A rational local energy for a quartic-plus-octic potential in two dimensions

(a) A particle in two dimensions has H = −∇² + V with V = r⁸/2 − r⁴/4 (ħ²/2m = 1). E₀ is its lowest energy with angular momentum ℓ = 3. Bound E₀ by Barta's inequality, with a polynomial factor in the positive function, and by a trial state.
(b) As in (a), with V = r⁸/2 − 2r⁴.
(c) As in (a), with V = r⁸/2 − 9r⁴.

Bounds are rounded outwards (lower ones down, upper ones up). Gaps and percentages come from the rounded numbers as printed.

(a) Writing ψ = r³e^(3iθ)f(r) makes f a radial function in 8 dimensions, with ∇²f = f″ + 7f′/r and weight r⁷.

If f > 0 and U = Hf/f, the energy of any gf is ∫f²(g′² + Ug²) with the same weight, so E₀ ≥ inf U.

Take f = φ = e^(−3r²/2). Then
  f′/φ = −3r
  ∇²f/φ = 9r² − 24
  U = r⁸/2 − r⁴/4 − 9r² + 24
  U − 97/8 = r⁸/2 − r⁴/4 − 9r² + 95/8 = (r² − 7/4)²(r⁴/2 + 7r²/4 + 559/800) + (729/200)(r² − 353/216)² ≥ 0
so E₀ ≥ 97/8 > 12.12.

Take f = (1 + r²/2)φ with φ = e^(−3r²/2). Then
  f′/φ = −3r³/2 − 2r
  ∇²f/φ = 9r⁴/2 − 9r² − 16
  U = (r¹⁰/4 + r⁸/2 − r⁶/8 − 19r⁴/4 + 9r² + 16)/(1 + r²/2)
  (r² + 2)(U − 13) = r¹⁰/2 + r⁸ − r⁶/4 − 19r⁴/2 + 5r² + 6 = (r² − 3/2)²(r⁶/2 + 5r⁴/2 + 49r²/8 + 911/576) + (961/576)(r² − 75/62)² ≥ 0
so E₀ ≥ 13.

Take f = (1 + r²/2 + 4r⁴/3)φ with φ = e^(−7r²/3). Then
  f′/φ = −56r⁵/9 + 3r³ − 11r/3
  ∇²f/φ = 784r⁶/27 − 266r⁴/3 + 424r²/9 − 88/3
  U = (2r¹²/3 + r¹⁰/4 + r⁸/6 − 6299r⁶/216 + 1061r⁴/12 − 424r²/9 + 88/3)/(1 + r²/2 + 4r⁴/3)
  (8r⁴ + 3r² + 6)(U − 43/3) = 4r¹² + 3r¹⁰/2 + r⁸ − 6299r⁶/36 + 2495r⁴/6 − 977r²/3 + 90 = (r² − 7/4)²[(r² − 2/3)²(4r⁴ + 125r²/6 + 3240/49) + 141r⁴/49 + 56954r²/9261] + 80327r⁶/98784 + 93r⁴/784 ≥ 0
so E₀ ≥ 43/3 > 14.33.

Upper bound. The mean energy of any trial state is at least E₀. The state f = e^(−ar²/2) has ⟨rⁿ⁺²⟩/⟨rⁿ⟩ = (n + 8)/(2a), and kinetic energy 4a. So ⟨H⟩ = 4a + 420/a⁴ − 5/a², which has a minimum near a = 3.30, and a = 3 gives E₀ ≤ 12 + 140/27 − 5/9 = 449/27 < 16.63.

A more flexible state does better. Take f = (1 + 9r²/2)φ with φ = e^(−9r²/4), so that f′/φ = 9r/2 − 81r³/4. Averaging over the normalized φ², ⟨rⁿ⁺²⟩/⟨rⁿ⟩ = (n + 8)/9, so ⟨r²⟩ = 8/9, ⟨r⁴⟩ = 80/81, ⟨r⁶⟩ = 320/243, ⟨r⁸⟩ = 4480/2187, ⟨r¹⁰⟩ = 71680/19683 and ⟨r¹²⟩ = 143360/19683. Then
  norm = ⟨81r⁴/4 + 9r² + 1⟩ = 20 + 8 + 1 = 29
  kinetic = ⟨6561r⁶/16 − 729r⁴/4 + 81r²/4⟩ = 540 − 180 + 18 = 378
  potential = ⟨81r¹²/8 + 9r¹⁰/2 − 73r⁸/16 − 9r⁶/4 − r⁴/4⟩ = 17920/243 + 35840/2187 − 20440/2187 − 80/27 − 20/81 = 169660/2187
and E₀ ≤ (378 + 169660/2187)/29 < 15.71.

So 14.33 ≤ E₀ ≤ 15.71, a gap of 8.9% of the height above the bottom of the well (15.5). Numerically (uncertified) E₀ ≈ 15.484. On the same scale the lower bounds 12.12, 13.00 and 14.33 miss it by 22%, 16% and 7.4%, and the upper bounds 16.63 and 15.71 by 7.4% and 1.5%.

(b) Take f = φ = e^(−r²). Then
  f′/φ = −2r
  ∇²f/φ = 4r² − 16
  U = r⁸/2 − 2r⁴ − 4r² + 16
  U − 7 = r⁸/2 − 2r⁴ − 4r² + 9 = r²(r² − 2)²(r²/2 + 2) + 4(r² − 3/2)² ≥ 0
so E₀ ≥ 7.

Take f = (1 − r²/3 + 3r⁴/2)φ with φ = e^(−13r²/6). It is positive, as 3r⁴/2 − r²/3 + 1 = (3/2)(r² − 1/9)² + 53/54. Then
  f′/φ = −13r⁵/2 + 67r³/9 − 5r
  ∇²f/φ = 169r⁶/6 − 2977r⁴/27 + 865r²/9 − 40
  U = (3r¹²/4 − r¹⁰/6 − 5r⁸/2 − 55r⁶/2 + 2923r⁴/27 − 865r²/9 + 40)/(1 − r²/3 + 3r⁴/2)
  (9r⁴ − 2r² + 6)(U − 1873/189) = 9r¹²/2 − r¹⁰ − 15r⁸ − 165r⁶ + 35303r⁴/63 − 105244r²/189 + 11374/63 = (r² − 2)²[(r² − 2/3)²(9r⁴/2 + 23r² + 95/3) + 32(r² − 61/64)² + 7369/8064] + (814/189)(r² − 1)² ≥ 0
so E₀ ≥ 1873/189 > 9.91.

Upper bound. The state f = e^(−ar²/2) has ⟨rⁿ⁺²⟩/⟨rⁿ⟩ = (n + 8)/(2a), and kinetic energy 4a. So ⟨H⟩ = 4a + 420/a⁴ − 40/a², which has a minimum near a = 2.99, and a = 3 gives E₀ ≤ 12 + 140/27 − 40/9 = 344/27 < 12.75.

A more flexible state does better. Take f = (1 + 18r²)φ with φ = e^(−2r²), so that f′/φ = 32r − 72r³. Averaging over the normalized φ², ⟨rⁿ⁺²⟩/⟨rⁿ⟩ = (n + 8)/8, so ⟨r²⟩ = 1, ⟨r⁴⟩ = 5/4, ⟨r⁶⟩ = 15/8, ⟨r⁸⟩ = 105/32, ⟨r¹⁰⟩ = 105/16 and ⟨r¹²⟩ = 945/64. Then
  norm = ⟨324r⁴ + 36r² + 1⟩ = 405 + 36 + 1 = 442
  kinetic = ⟨5184r⁶ − 4608r⁴ + 1024r²⟩ = 9720 − 5760 + 1024 = 4984
  potential = ⟨162r¹² + 18r¹⁰ − 1295r⁸/2 − 72r⁶ − 2r⁴⟩ = 76545/32 + 945/8 − 135975/64 − 135 − 5/2 = 15875/64
and E₀ ≤ (4984 + 15875/64)/442 < 11.84.

So 9.91 ≤ E₀ ≤ 11.84, a gap of 14% of the height above the bottom of the well (13.4). Numerically (uncertified) E₀ ≈ 11.430. On the same scale the lower bounds 7.00 and 9.91 miss it by 33% and 11%, and the upper bounds 12.75 and 11.84 by 9.9% and 3.1%.

(c) Take f = φ = e^(−r²/2). Then
  f′/φ = −r
  ∇²f/φ = r² − 8
  U = r⁸/2 − 9r⁴ − r² + 8
  U + 285/8 = r⁸/2 − 9r⁴ − r² + 349/8 = (1/2)(r⁴ − 55/6)² + (1/6)(r² − 3)² + 1/9 ≥ 0
so E₀ ≥ −285/8 > −35.7.

Take f = (1 − 5r²/4 + r⁴/2)φ with φ = e^(−13r²/8). It is positive, as r⁴/2 − 5r²/4 + 1 = (1/2)(r² − 5/4)² + 7/32. Then
  f′/φ = −13r⁵/8 + 97r³/16 − 23r/4
  ∇²f/φ = 169r⁶/32 − 2509r⁴/64 + 1269r²/16 − 46
  U = (r¹²/4 − 5r¹⁰/8 − 4r⁸ + 191r⁶/32 + 1933r⁴/64 − 1269r²/16 + 46)/(1 − 5r²/4 + r⁴/2)
  (2r⁴ − 5r² + 4)(U + 61/2) = r¹² − 5r¹⁰/2 − 16r⁸ + 191r⁶/8 + 2909r⁴/16 − 1879r²/4 + 306 = (r² − 31/10)²[(r² − 3/2)²(r⁴ + 67r²/10 + 559/50) + 4(r² − 5/4)² + 229r²/1000 + 3/1000] + (r² − 2)² + 8189r²/25000 + 1057/6250 ≥ 0
so E₀ ≥ −61/2 = −30.5.

Upper bound. Take f = φ = r¹⁵ e^(−7r²/2), so that f′/φ = 15/r − 7r. Averaging over the normalized φ², ⟨rⁿ⁺²⟩/⟨rⁿ⟩ = (n + 38)/14, so ⟨1/r²⟩ = 7/18, ⟨r²⟩ = 19/7, ⟨r⁴⟩ = 380/49 and ⟨r⁸⟩ = 25080/343. Then
  kinetic = ⟨49r² − 210 + 225/r²⟩ = 133 − 210 + 175/2 = 21/2
  potential = ⟨r⁸/2 − 9r⁴⟩ = 12540/343 − 3420/49 = −11400/343
and E₀ ≤ 21/2 − 11400/343 = −15597/686 < −22.7.

So −30.5 ≤ E₀ ≤ −22.7, a gap of 46% of the height above the bottom of the well (17.1). Numerically (uncertified) E₀ ≈ −23.42. On the same scale the lower bounds −35.7 and −30.5 miss it by 72% and 41%, and the upper by 4.2%.